A trapped atom with Weyl spin–orbit coupling

A spin-½ particle in three continuum dimensions has H = ½p² + ½r² + ½σ·p − 0.2σ·L, with Pauli matrices σ and ħ = m = 1. Enclose E, the lowest level of total angular momentum J = 1/2.

Bounds, including intermediate ones, are rounded outwards (lower ones down, upper ones up). Relative gaps and percentages come from the printed numbers.

The oscillator states (n, ℓ) in this sector have ℓ = 0 or 1, and energy 2n + ℓ + 3/2. On them σ·L = 0 and −2. The term in σ·p joins (n, 0) to (n, 1), with the squared element 0.25(n + 3/2), and (n, 1) to (n + 1, 0), with 0.25(n + 1). The sector is a chain with energies aᵢ and bonds bᵢ from i to i + 1:
i | n, ℓ | aᵢ | bᵢ²
0 | 0, 0 | 1.5 | 0.375
1 | 0, 1 | 2.9 | 0.25
2 | 1, 0 | 3.5 | 0.625
3 | 1, 1 | 4.9 | 0.5
4 | 2, 0 | 5.5 | 0.875
5 | 2, 1 | 6.9 | 0.75
6 | 3, 0 | 7.5 | 1.125
7 | 3, 1 | 8.9 | 1

Cutting the chain gives upper bounds. For lower bounds, Cauchy–Schwarz trades each bond b of the tail for shifts −w and −b²/w of its two sites. If the tail then stays above ε, there are at most as many levels below ε as negative pivots dᵢ = aᵢ − ε − bᵢ²/dᵢ₊₁.

Keep 3 sites, with w alternating between 0.18 and 0.13 from b₂ on. Site 3 becomes 4.9 − 0.13 − 0.625/0.18 ≥ 1.2977, and site 4 becomes 5.5 − 0.18 − 0.5/0.13 ≥ 1.4738. Every two sites these rise by 0.61 and 0.077. At ε = 1.2540:
  d₂ = 2.246 − 0.18 ≈ 2.066
  d₁ = 1.646 − 0.25/2.066 ≈ 1.524993
  d₀ = 0.246 − 0.375/1.524993 ≈ 0.000097
With no negative pivots, E ≥ 1.2540. The plain cut at ε = 1.2555 has
  d₂ = 2.2445
  d₁ = 1.6445 − 0.25/2.2445 ≈ 1.533117
  d₀ = 0.2445 − 0.375/1.533117 ≈ −0.000100
With one negative pivot, E ≤ 1.2555.

Keep 6 sites, with w alternating between 0.13 and 0.15 from b₅ on. Site 6 becomes 7.5 − 0.15 − 0.75/0.13 ≥ 1.580769230, and site 7 becomes 8.9 − 0.13 − 1.125/0.15 ≥ 1.270000000. Every two sites these rise by 0.077 and 0.33. At ε = 1.254104220:
  d₅ = 5.64589578 − 0.13 ≈ 5.51589578
  d₄ = 4.24589578 − 0.875/5.51589578 ≈ 4.087263341
  d₃ = 3.64589578 − 0.5/4.087263341 ≈ 3.5235645382
  d₂ = 2.24589578 − 0.625/3.5235645382 ≈ 2.06851858335
  d₁ = 1.64589578 − 0.25/2.06851858335 ≈ 1.525036338846
  d₀ = 0.24589578 − 0.375/1.525036338846 ≈ 0.000000000045
With no negative pivots, E ≥ 1.254104220. The plain cut at ε = 1.254104265 has
  d₅ = 5.645895735
  d₄ = 4.245895735 − 0.875/5.645896 ≈ 4.0909159
  d₃ = 3.645895735 − 0.5/4.0909159 ≈ 3.523673716
  d₂ = 2.245895735 − 0.625/3.523673716 ≈ 2.0685240342
  d₁ = 1.645895735 − 0.25/2.0685240342 ≈ 1.52503661233
  d₀ = 0.245895735 − 0.375/1.52503661233 ≈ −0.00000000086
With one negative pivot, E ≤ 1.254104265.

In exact arithmetic, with gaps relative to the oscillator energy 1:
sites | first w | lower | upper | relative gap | seconds
1 | 0.25 | 1.24 | 1.51 | 0.27 | 0.03
2 | 0.13 | 1.252 | 1.270 | 0.018 | 0.03
3 | 0.18 | 1.2540 | 1.2555 | 0.0015 | 0.03
4 | 0.13 | 1.254101 | 1.254152 | 5.1e-5 | 0.03
5 | 0.16 | 1.2541042 | 1.2541061 | 1.9e-6 | 0.03
6 | 0.13 | 1.254104220 | 1.254104265 | 4.5e-8 | 0.03

The eigenstate's weights on sites 0 to 5 are about 0.85386, 0.13768, 0.00804, 4.0e-4, 1.2e-5 and 3.5e-7 (uncertified). Second-order perturbation theory from site 0 gives 1.5 − 0.375/1.4 ≈ 1.2321, which is below the best lower bound by 2.2% of 1.

The lowest level at four values of J:
J | without σ·p | lower | upper
1/2 | 1.5 | 1.25410 | 1.25411
3/2 | 2.3 | 1.98656 | 1.98657
5/2 | 3.1 | 2.74137 | 2.74138
7/2 | 3.9 | 3.50842 | 3.50843
Of these, J = 1/2 is the lowest.